Raising a lower bound with batches of operators: 11 electrons in 7 orbitals of Cl···Cl···SCH₃ with Cl1 2.73 Å from Cl2 and 2.30 Å from S

The reacting complex Cl···Cl···SCH₃, with Cl1 2.73 Å from Cl2 and 2.30 Å from S, in a straight line. Its heavy atoms lie in the xy plane. We keep 11 electrons in 7 atom-centred combinations of ROHF/6-31G* orbitals of the doublet, and freeze the other 48. They are 1 = p(Cl1→S), 2 = p(S→Cl1), 3 = pz(Cl1), 4 = p(Cl2), 5 = pz(Cl2), 6 = pz(S), 7 = p′(Cl2).

Let a_p and b_p remove an up and a down electron from orbital p, and E_pq = a_p†a_q + b_p†b_q. Then H = Σ h_pq E_pq + ½ Σ (pq|rs) (E_pq E_rs − δ_qr E_ps) is defined by these rounded integrals, with h_pq = h_qp and (pq|rs) = (qp|rs) = (rs|pq). Any others are set to zero. That can drop small repulsion integrals, apart from their mean field, which we add to h. With that and the rounding, this H is only a model of the active space. Energies are in millihartree.
h11 = −3311, h22 = −2645, h33 = −3123, h44 = −3258, h55 = −3260, h66 = −2460, h77 = −3334, h12 = −190, h14 = −2, h17 = 55, h24 = 1, h27 = 14, h35 = −9, h36 = −46, h56 = 1
(11|11) = 584, (11|22) = 299, (11|33) = 484, (11|44) = 181, (11|55) = 181, (11|66) = 244, (11|77) = 198, (22|22) = 518, (22|33) = 243, (22|44) = 110, (22|55) = 110, (22|66) = 437, (22|77) = 114, (33|33) = 527, (33|44) = 182, (33|55) = 183, (33|66) = 211, (33|77) = 198, (44|44) = 531, (44|55) = 472, (44|66) = 103, (44|77) = 478, (55|55) = 531, (55|66) = 103, (55|77) = 478, (66|66) = 479, (66|77) = 106, (77|77) = 544
(12|12) = 10, (13|13) = 35, (26|26) = 30, (37|37) = 2, (45|45) = 29, (47|47) = 30, (57|57) = 30
(11|12) = 16, (11|35) = −2, (11|36) = 5, (22|12) = 14, (22|36) = 3, (33|12) = 4, (33|35) = −2, (44|12) = −3, (44|17) = 3, (44|27) = −4, (55|12) = −3, (55|17) = 3, (55|27) = −4, (55|35) = −2, (66|12) = 3, (77|12) = −3, (77|17) = 3, (77|27) = −4
(12|36) = 2, (13|16) = 3, (13|26) = 5, (13|37) = −2, (23|26) = 2

E₀ is the lowest energy of this finite-basis H for 11 electrons with total spin 1/2. ⟨H⟩ is linear in the moments γ_pq = ⟨E_pq⟩ and Γ(pq|rs) = ⟨E_pq E_rs⟩ − δ_qr γ_ps, the spin-free one- and two-electron reduced density matrices (RDMs). As H is real, we can take the state to be real, with γ_pq = γ_qp and Γ(pq|rs) = Γ(rs|pq) = Γ(qp|sr). Minimizing ⟨H⟩ over all values of the moments that meet a chosen set of necessary conditions is a semidefinite program, and gives a lower bound (the variational 2-RDM method, or bootstrap).

Our operators are the excitations E_pq, the triplet excitations M_pq = √6 b_p†a_q, the singlet pairs S_pq = b_q a_p + b_p a_q, the triplet pairs T_pq = √6 a_q a_p, the hole pairs S† and T†, and c_p = √2 a_p and c†. The square roots only clear fractions. Averaging a state over all directions of its spin leaves γ and Γ unchanged, so we always do so, for trial states too. Then γ and Γ determine the averages of our operators' products.

The N-representability conditions that we impose are:
- Sum rules, two for the number of electrons and one for the total spin: Σ γ_pp = 11, Σ_r Γ(pq|rr) = 10γ_pq and Σ Γ(pq|qp) = −40.
- Box bounds: 0 ≤ γ_pp ≤ 2, 0 ≤ Γ(pp|qq) ≤ 4, and any other γ is within ±1 and Γ within ±2.
- ⟨A†A⟩ ≥ 0 for each single operator A above.
- The square O†O has ⟨O†O⟩ ≥ 0 for every real combination O of the operators in a chosen basis, so that their moment matrix ⟨A†B⟩ is positive semidefinite. It has a block for each type of operator, and the constant 1 counts as type E. Complete blocks give the P (S, T), Q (S†, T†) and G (E, M) conditions.

This H is small enough to diagonalize, so we do that first. To make a trial state, we take the main kets of the exact lowest state, and optimize and round their amplitudes. This trial state, which we don't normalize, gives an upper bound. In its kets, pq creates the singlet pair a_p†b_q† + a_q†b_p†, pp creates a_p†b_p†, and a lone p creates a_p†.
ψ = 100|11 33 44 55 66 7⟩ + 92|12 33 44 55 66 7⟩ + 49|22 33 44 55 66 7⟩ + 17|11 33 44 55 66 2⟩ + 16|33 44 55 66 77 1⟩ + 15|33 44 55 66 77 2⟩ − 9|17 33 44 55 66 2⟩ − 8|11 22 33 44 55 7⟩ − 8|22 33 44 55 66 1⟩ − 3|11 22 44 55 66 7⟩ − 2|11 22 36 44 55 7⟩ − 2|22 33 44 55 77 1⟩
Its energy is U ≈ −19752.517, and its correlation energy, counted from the determinant of its most occupied natural orbitals, is 18.8. The orbitals hold 1.24, 0.76, 2.00, 2.00, 2.00, 2.00 and 1.00 electrons. By the gap we mean U minus the lower bound, and by a gain or loss a rise or fall of the lower bound. We also solve with complete blocks beforehand, and use that bound and E₀ to judge our progress and decide when to stop.

We start with these operators in the basis:
Complete blocks: S, S†, T, T†
The bound is then −19818.9.

For a large molecule, one solve for each operator is too slow, so here we add batches of up to 6. A candidate is an operator or small group that would give its block a negative eigenvalue at the minimizer, and its square is that of the lowest eigenvector. In each round we shortlist up to 80 candidates, by cheap estimates that use ψ. Choices are made before rounding, and ties or very near ties are broken arbitrarily. Gains, losses and computed bounds follow from the rounded gaps, so a very small gain or loss shows as zero. Moments, matrix entries, weights and other diagnostics are each rounded from unrounded values, so they can disagree in the last digits, or show as zero when small. Numbers are computed in floating point unless they are called proved. Proved bounds are rounded outwards, and the windows between them come from the printed numbers, as do percentages. By the minimizer we mean the optimal moments, taken near their analytic centre if they aren't unique.

If a square averages to −v at the minimizer, forcing it up to zero should raise the bound by about kv²/2, where k is its stiffness. A new operator often gains more than that, since it allows other squares too. One extra solve gives the stiffness of every square: 1/k = gᵀ(∇²Φ)⁻¹g, where g is the gradient of that average with respect to the independent moments, and Φ = −μ Σ log det is the interior-point solver's barrier, summed over the blocks and scalar inequalities, at the central path's point with μ = gap/200.

Candidates can overlap, if they push the minimizer the same way. With C_ij = g_iᵀ(∇²Φ)⁻¹g_j, the overlap of two is C_ij/√(C_ii C_jj), and a batch's joint estimate is the maximum of w·v − wᵀCw/2 over weights w ≥ 0. We fill batches in several ways: by violation per operator, by estimate per operator, by whatever adds most to the joint estimate per operator, and by estimate within each of the two most promising blocks, if that gives a full batch that is new. To offset the factors √6, we divide the violations in blocks M, T and T† by 3 before comparing them. We then solve again for each batch and keep the best. The gains of single candidates and pairs are shown only for comparison, and the pairs are mostly those with the lowest and highest overlaps.

The dual solution is a certificate: it writes ⟨H⟩ as the bound plus nonnegative terms, such as weighted squares. A term's slack is its value in ψ, so the slacks add up to the gap and show where the bound, or ψ, falls short. In a tight certificate, an operator's square can therefore have a large weight only if the operator nearly annihilates ψ. A certificate's split into squares isn't unique, so squares that we quote in different places can come from different splits.

Round 1. The gap is 66.4.
Slack in each block or other part of the certificate, leaving out any that rounds to zero: S 2, S† 35, T† 29.
Terms with most slack, taking at most one from each block: the square of S77† + 0.97 S22† + 0.53 S11† + 0.5 S27† + … with weight 28 has 30; the square of T17† + 0.04 T27† + 0.03 T47† + … with weight 28 has 26.
The off-diagonal moments that lower the minimizer's energy most, relative to ψ, are γ17 = −0.40 (−0.17 in ψ; coefficient 110 in ⟨H⟩, counting every term with this moment), Γ(13|31) = −1.58 (−1.24 in ψ; coefficient 35 in ⟨H⟩), Γ(12|21) = −0.63 (0.56 in ψ; coefficient 10 in ⟨H⟩) and γ36 = 0.09 (0.00 in ψ; coefficient −92 in ⟨H⟩).
The candidates in any of the batches:
add | lowest eigenvector of the enlarged matrix | eigenvalue −v | eigenvector's square in ψ | k | kv²/2 | gain
E22, E55, E66, E77 | 0.6 E77 − 0.5 E22 − 0.5 E66 + 0.4 E55 | −0.41 | 0.11 | 310 | 26 | 17.6
E61, E67 | 0.9 E67 + 0.4 E61 | −0.11 | 0.002 | 32 | 0.2 | 0.0
M21, M22, M27, M77 | 0.6 M27 + 0.5 M21 − 0.5 M22 − 0.4 M77 | −0.20 | 0.91 | 8.8 | 0.2 | 0.7
M51, M52 | 0.9 M52 − 0.5 M51 | −0.11 | 0 | 24 | 0.1 | 0.0
M71, M72 | 0.9 M72 − 0.5 M71 | −0.038 | 0.22 | 15 | <0.1 | 0.0
Some pairs of them:
one | other | overlap | gain from both
E61, E67 | M21, M22, M27, M77 | 0.36 | 0.8
E61, E67 | M51, M52 | 0.24 | 0.0
M21, M22, M27, M77 | M71, M72 | 0.86 | 1.5
M51, M52 | M71, M72 | −0.47 | 0.1
The batches:
filled by | candidates | sum of estimates | joint estimate | gain
most violated | E22, E55, E66, E77; E61, E67 | 26.2 | 27 | 17.6
highest estimates | E22, E55, E66, E77; E61, E67 | 26.2 | 27 | 17.6
best joint estimate | E22, E55, E66, E77; M71, M72 | 26 | 27 | 24.7
block M only | M51, M52; M21, M22, M27, M77 | 0.3 | 0.5 | 0.8
We keep E22, E55, E66, E77, M71 and M72. To see why E66 and E55 go together, note that E66|12 33 44 55 66 7⟩ = E55|12 33 44 55 66 7⟩. So this ket of ψ is annihilated by E66 − E55. Its square averages to 0.009 in ψ, against 4.0 for E66 alone. The new certificate has E55 in the square of E66 − 0.78 E77 + 0.71 E22 − 0.69 E55, with weight 59.

Round 2. The gap is 41.7.
Terms with most slack: the square of E66 − 0.78 E77 + 0.71 E22 − 0.69 E55 with weight 59 has 19; the square of S77† + S22† + 0.83 S27† + 0.59 S11† + … with weight 18 has 13.
Off the diagonal, the energy is lowered most by γ17 = −0.39 (−0.17 in ψ; coefficient 110 in ⟨H⟩), γ36 = 0.13 (0.00 in ψ; coefficient −92 in ⟨H⟩) and Γ(57|75) = −1.33 (−1.00 in ψ; coefficient 30 in ⟨H⟩).
The candidates in any of the batches:
add | eigenvector | −v | in ψ | k | kv²/2 | gain
1 | 0.6 E66 + 0.4 E22 − 0.3 E77 − 0.6 + … | −0.014 | 0.092 | 25000 | 2.5 | 2.9
E21 | 0.6 E66 + 0.5 E22 − 0.4 E55 − 0.3 E21 + … | −0.088 | 0.026 | 2800 | 11 | 8.0
E27 | 0.6 E66 − 0.5 E77 + 0.4 E22 − 0.2 E27 + … | −0.021 | 0.17 | 5400 | 1.2 | 2.0
E44 | 0.5 E66 + 0.5 E22 − 0.5 E44 − 0.4 E77 + … | −0.17 | 0.11 | 440 | 6.4 | 8.4
E44, E72 | 0.5 E22 − 0.5 E44 + 0.4 E66 − 0.4 E77 + … | −0.25 | 0.22 | 580 | 18 | 15.7
E63 | 0.6 E66 − 0.5 E77 + 0.4 E22 − 0.3 E63 + … | −0.035 | 0.15 | 3200 | 2.0 | 2.6
E71 | 0.6 E66 − 0.6 E77 − 0.4 E55 − 0.3 E71 + … | −0.044 | 0.13 | 2300 | 2.2 | 3.4
E72 | 0.5 E66 − 0.5 E77 + 0.5 E22 + 0.3 E72 + … | −0.058 | 0.14 | 2900 | 4.9 | 5.8
M21, M22, M27 | 0.6 M72 − 0.5 M71 + 0.4 M27 + 0.4 M21 + … | −0.26 | 0.27 | 46 | 1.6 | 2.0
M41, M42 | 0.6 M42 − 0.6 M72 + 0.4 M71 − 0.4 M41 | −0.38 | 0.057 | 4.5 | 0.3 | 0.1
M56 | 0.7 M72 − 0.6 M71 + 0.4 M56 | −0.092 | 0.086 | 19 | 0.1 | 0.2
Some pairs of them:
one | other | overlap | gain from both
1 | E27 | 0.54 | 3.8
E21 | E44 | 0.49 | 17.8
E44 | E72 | −0.54 | 15.7
E71 | M21, M22, M27 | 0.21 | 5.4
The batches:
filled by | candidates | sum of estimates | joint estimate | gain
most violated | E44; E21; M41, M42; E72; E71 | 24.8 | 40 | 31.6
highest estimates | E21; E44, E72; 1; E71; E63 | 35.7 | 51 | 32.2
best joint estimate | E21; E71; E63; E72; E44; E27 | 27.7 | 59 | 33.6
block M only | M21, M22, M27; M41, M42; M56 | 2.0 | 1.8 | 2.3
We keep E21, E27, E44, E63, E71 and E72. Note that E66|12 33 44 55 66 7⟩ = E44|12 33 44 55 66 7⟩. So this ket of ψ is annihilated by E66 − E44. Its square averages to 0.009 in ψ, against 4.0 for E66 alone. The new certificate has E44 in the square of E66 + 0.72 E22 − 0.58 E77 − 0.41 E44 + …, with weight 84.

Round 3. The gap is 8.14.
Slack by part: E 2.9, S 1.4, S† 2.1, T 0.3, T† 1.4.
Off the diagonal, the energy is lowered most by γ17 = −0.21 (−0.17 in ψ; coefficient 110 in ⟨H⟩), Γ(57|75) = −1.08 (−1.00 in ψ; coefficient 30 in ⟨H⟩) and Γ(47|74) = −1.07 (−1.00 in ψ; coefficient 30 in ⟨H⟩).
The candidates in any of the batches:
add | eigenvector | −v | in ψ | k | kv²/2 | gain
1 | 0.5 E66 − 0.4 E77 + 0.4 E22 + 0.4 + … | −0.00016 | 0.010 | 170000 | <0.01 | 0.02
E12 | 0.7 E22 + 0.4 E66 − 0.3 E77 + 0.3 E12 + … | −0.010 | 0.0035 | 9700 | 0.49 | 1.53
E33 | 0.5 E66 − 0.4 E77 + 0.4 E22 + 0.3 E33 + … | −0.0012 | 0.011 | 4600 | <0.01 | 0.04
E35 | 0.6 E66 + 0.4 E22 − 0.4 E77 + 0.1 E35 + … | −0.000089 | 0.014 | 110000 | <0.01 | 0.01
E41, E42 | 0.7 E42 − 0.7 E41 − 0.07 E66 + 0.05 E77 + … | −0.055 | 0.0008 | 230 | 0.35 | 0.57
E51, E52 | 0.7 E52 − 0.7 E51 | −0.043 | 0 | 240 | 0.22 | 0.60
M11, M21 | 0.7 M21 + 0.7 M11 − 0.2 M71 + 0.1 M72 | −0.080 | 0.017 | 370 | 1.2 | 1.50
M12, M22 | 0.9 M12 + 0.4 M22 − 0.2 M72 + 0.04 M71 | −0.088 | 0.011 | 400 | 1.5 | 1.85
M77 | 0.8 M72 − 0.6 M71 − 0.1 M77 | −0.015 | 0.071 | 1200 | 0.14 | 0.02
Some pairs of them:
one | other | overlap | gain from both
1 | E12 | −0.36 | 4.30
1 | E33 | 0.53 | 0.04
E35 | M11, M21 | 0.01 | 1.57
M11, M21 | M12, M22 | 0.68 | 1.94
The batches:
filled by | candidates | sum of estimates | joint estimate | gain
most violated | E41, E42; E51, E52; M12, M22 | 2.07 | 2.0 | 2.99
highest estimates | M12, M22; M11, M21; E12; M77 | 3.33 | 2.4 | 5.44
best joint estimate | M12, M22; M77; 1; E12; E35 | 2.13 | 2.6 | 5.17
block E only | E12; E41, E42; E51, E52; E33 | 1.06 | 1.3 | 2.67
We keep E12, M11, M12, M21, M22 and M77.

Round 4. The gap is 2.700.
Slack by part: single operators 0.01, E 0.51, M 1.15, S 0.40, S† 0.32, T† 0.31.
Terms with most slack: the square of M11 + 0.71 M21 − 0.55 M12 − 0.29 M72 + … with weight 21 has 0.9; the square of E22 + 0.93 E66 − 0.7 E77 − 0.55 E55 + … with weight 75 has 0.5; the square of S12 − 0.79 S11 − 0.43 S22 − 0.28 S27 + … with weight 23 has 0.38.
The candidates in any of the batches:
add | eigenvector | −v | in ψ | k | kv²/2 | gain
E11 | 0.6 E11 − 0.4 E77 − 0.3 E55 − 0.3 E12 + … | −0.012 | 0.0035 | 1500 | 0.11 | 0.428
E33 | 0.6 E22 − 0.4 E33 + 0.4 E66 + 0.3 E12 + … | −0.0018 | 0.0010 | 10000 | 0.016 | 0.064
E51, E52 | 0.7 E52 − 0.7 E51 | −0.046 | 0 | 110 | 0.12 | 0.240
E53 | 0.6 E22 + 0.4 E66 − 0.3 E77 + 0.3 E53 + … | −0.0043 | 0.00087 | 7900 | 0.073 | 0.246
E65 | 0.6 E22 + 0.5 E66 − 0.3 E44 + 0.2 E65 + … | −0.00074 | 0.0018 | 35000 | 0.010 | 0.059
M17 | 0.6 M22 − 0.4 M72 − 0.4 M21 + 0.2 M17 + … | −0.037 | 0.047 | 190 | 0.13 | 0.274
M27 | 0.6 M22 − 0.5 M21 − 0.4 M72 − 0.2 M27 + … | −0.028 | 0.037 | 280 | 0.11 | 0.305
M35 | 0.5 M72 − 0.4 M71 − 0.4 M11 − 0.4 M35 + … | −0.0071 | 0.062 | 830 | 0.021 | 0.105
M36 | 0.5 M72 − 0.5 M36 − 0.5 M71 + 0.3 M12 + … | −0.014 | 0.058 | 300 | 0.029 | 0.147
M56 | 0.6 M72 − 0.5 M71 − 0.4 M11 + 0.4 M56 + … | −0.027 | 0.066 | 54 | 0.020 | 0.171
M66 | 0.6 M72 − 0.5 M71 − 0.4 M11 + 0.4 M66 + … | −0.013 | 0.065 | 280 | 0.024 | 0.105
Some pairs of them:
one | other | overlap | gain from both
E51, E52 | M66 | −0.43 | 0.366
E65 | M17 | −0.01 | 0.305
M17 | M27 | 0.93 | 0.559
M36 | M56 | 0.79 | 0.186
The batches:
filled by | candidates | sum of estimates | joint estimate | gain
most violated | E51, E52; M17; E11; M27; M56 | 0.490 | 0.36 | 1.247
highest estimates | M17; M27; E11; E53; E51, E52 | 0.543 | 0.52 | 1.336
best joint estimate | M17; E53; E11; E51, E52; M66 | 0.457 | 0.58 | 1.149
block E only | E11; E53; E51, E52; E33; E65 | 0.329 | 0.28 | 0.775
block M only | M17; M27; M36; M66; M35; M56 | 0.334 | 0.14 | 0.752
We keep E11, E51, E52, E53, M17 and M27. The sum E11 + E22 counts the electrons in p(Cl1→S) and p(S→Cl1) together, and that number fluctuates much less than its parts: its variance is 0.036 in ψ, against 0.35 for E11 alone. The new certificate has E11 in the square of E22 + 0.87 E11 − 0.82 E77 + 0.72 E66 + …, with weight 29.

Round 5. The gap is 1.364.
Terms with most slack: the square of M22 − 0.88 M21 + 0.69 M12 − 0.64 M72 + … with weight 8.2 has 0.37; the square of E22 − 0.66 E77 + 0.66 E66 − 0.53 E44 + … with weight 91 has 0.26.
The candidates in any of the batches:
add | eigenvector | −v | in ψ | k | kv²/2 | gain
E14 | 0.7 E11 − 0.3 E77 − 0.3 E44 − 0.03 E14 + … | −0.00051 | 0.0029 | 53000 | 0.007 | 0.027
E17 | 0.6 E11 − 0.4 E77 − 0.3 E63 + 0.2 E17 + … | −0.0018 | 0.0017 | 48000 | 0.078 | 0.117
E24 | 0.6 E22 − 0.4 E77 + 0.4 E66 + 0.022 E24 + … | −0.00056 | 0.0018 | 120000 | 0.019 | 0.041
E33 | 0.6 E11 − 0.5 E12 − 0.4 E22 + 0.4 E33 + … | −0.0010 | 0.0018 | 31000 | 0.016 | 0.026
E41 | 0.8 E41 − 0.3 E72 + 0.2 E71 + 0.2 E12 + … | −0.010 | 0.0039 | 55 | 0.003 | 0.010
E42 | 0.9 E42 − 0.2 E11 − 0.2 E72 + 0.1 E12 + … | −0.012 | 0.013 | 190 | 0.014 | 0.041
E47 | 0.7 E47 + 0.4 E12 − 0.4 E11 + 0.4 E22 + … | −0.024 | 0.0032 | 19 | 0.005 | 0.007
E74 | 0.5 E12 − 0.5 E11 + 0.5 E22 + 0.09 E74 + … | −0.0078 | 0.0090 | 480 | 0.015 | 0.031
M33 | 0.5 M22 − 0.5 M72 + 0.4 M71 − 0.4 M33 + … | −0.0036 | 0.038 | 1500 | 0.010 | 0.040
M36 | 0.5 M12 − 0.5 M36 + 0.4 M72 − 0.4 M11 + … | −0.0070 | 0.038 | 1200 | 0.029 | 0.064
M47 | 0.5 M47 − 0.5 M22 + 0.4 M21 + 0.3 M72 + … | −0.016 | 0.025 | 4.7 | 0.001 | 0.003
M55 | 0.5 M22 − 0.5 M72 + 0.5 M11 − 0.3 M55 + … | −0.0030 | 0.040 | 510 | 0.002 | 0.012
M63 | 0.5 M22 − 0.5 M72 − 0.4 M21 + 0.2 M63 + … | −0.0027 | 0.038 | 2700 | 0.010 | 0.061
M66 | 0.5 M72 + 0.4 M66 − 0.4 M11 + 0.4 M12 + … | −0.0093 | 0.040 | 740 | 0.032 | 0.060
M74 | 0.7 M12 − 0.5 M11 − 0.3 M21 + 0.05 M74 + … | −0.0077 | 0.024 | 520 | 0.015 | 0.041
Some pairs of them:
one | other | overlap | gain from both
E41 | E47 | 0.71 | 0.013
E42 | M47 | −0.51 | 0.055
E74 | M55 | −0.06 | 0.057
M36 | M63 | 0.79 | 0.088
The batches:
filled by | candidates | sum of estimates | joint estimate | gain
most violated | E47; E42; E41; E74; M47; M66 | 0.070 | 0.066 | 0.144
highest estimates | E17; M66; M36; E24; M74; E33 | 0.189 | 0.12 | 0.285
best joint estimate | E17; M36; M74; E74; M66; E33 | 0.185 | 0.14 | 0.285
block E only | E17; E24; E33; E42; E74; E14 | 0.149 | 0.093 | 0.230
block M only | M66; M36; M74; M63; M33; M55 | 0.098 | 0.059 | 0.185
We keep E17, E24, E33, M36, M66 and M74. Note that E33|12 33 44 55 66 7⟩ = E55|12 33 44 55 66 7⟩. So this ket of ψ is annihilated by E33 − E55. Its square averages to 0.001 in ψ, against 4.0 for E33 alone. The new certificate has E33 in the square of E11 + 0.61 E33 − 0.57 E77 − 0.49 E55 + …, with weight 21.

With 30 operators added, the bound is −19753.596 and the gap is 1.079. We stop here, because little is left to gain in this way.

To judge what completing one block would gain, we can add up kv²/2 over the negative eigenvectors that it would have at the last minimizer:
block | lowest eigenvalue | Σ kv²/2 | gain
E | −0.016 | 0.051 | 0.168
M | −0.019 | 0.003 | 0.100
Completing every block, which gives all of P, Q and G, would leave a gap of 0.859. Adding the T1 and T2 conditions as well, ⟨O†O + OO†⟩ ≥ 0 for every cubic O, would leave 0.139.

The sum-of-squares certificate for the conditions that we chose, rounded to rational numbers and verified in exact arithmetic, proves E₀ ≥ −19753.597. These are some of its main squares:
weight | operator | slack
129 | E22 + 0.58 E66 − 0.58 E77 − 0.46 E55 + … | 0.18
75 | S11† − 0.44 S22† + 0.14 S27† − 0.13 S17† + … | 0.03
38 | M12 − 0.68 M21 + 0.66 M22 − 0.54 M11 + … | 0.16
20 | E11 + 0.63 E33 − 0.53 E77 − 0.51 E12 + … | 0.06
6.9 | S12 − 0.69 S11 − 0.61 S22 − 0.25 S77 + … | 0.04
3.9 | M21 − 0.93 M22 + 0.69 M72 − 0.6 M71 + … | 0.28
Note that E22|12 33 44 55 66 7⟩ = 0.5 E55|12 33 44 55 66 7⟩. So this ket of ψ is annihilated by E22 − 0.5 E55. Its square averages to 0.40 in ψ, against 0.92 for E22 alone.

With the trial state, we have proved −19753.597 ≤ E₀ ≤ −19752.517, a window of 1.080, or 5.7% of ψ's correlation energy. Our earlier diagonalization gave E₀ ≈ −19752.615, so the lower bound is off by 0.982 and the upper by 0.098.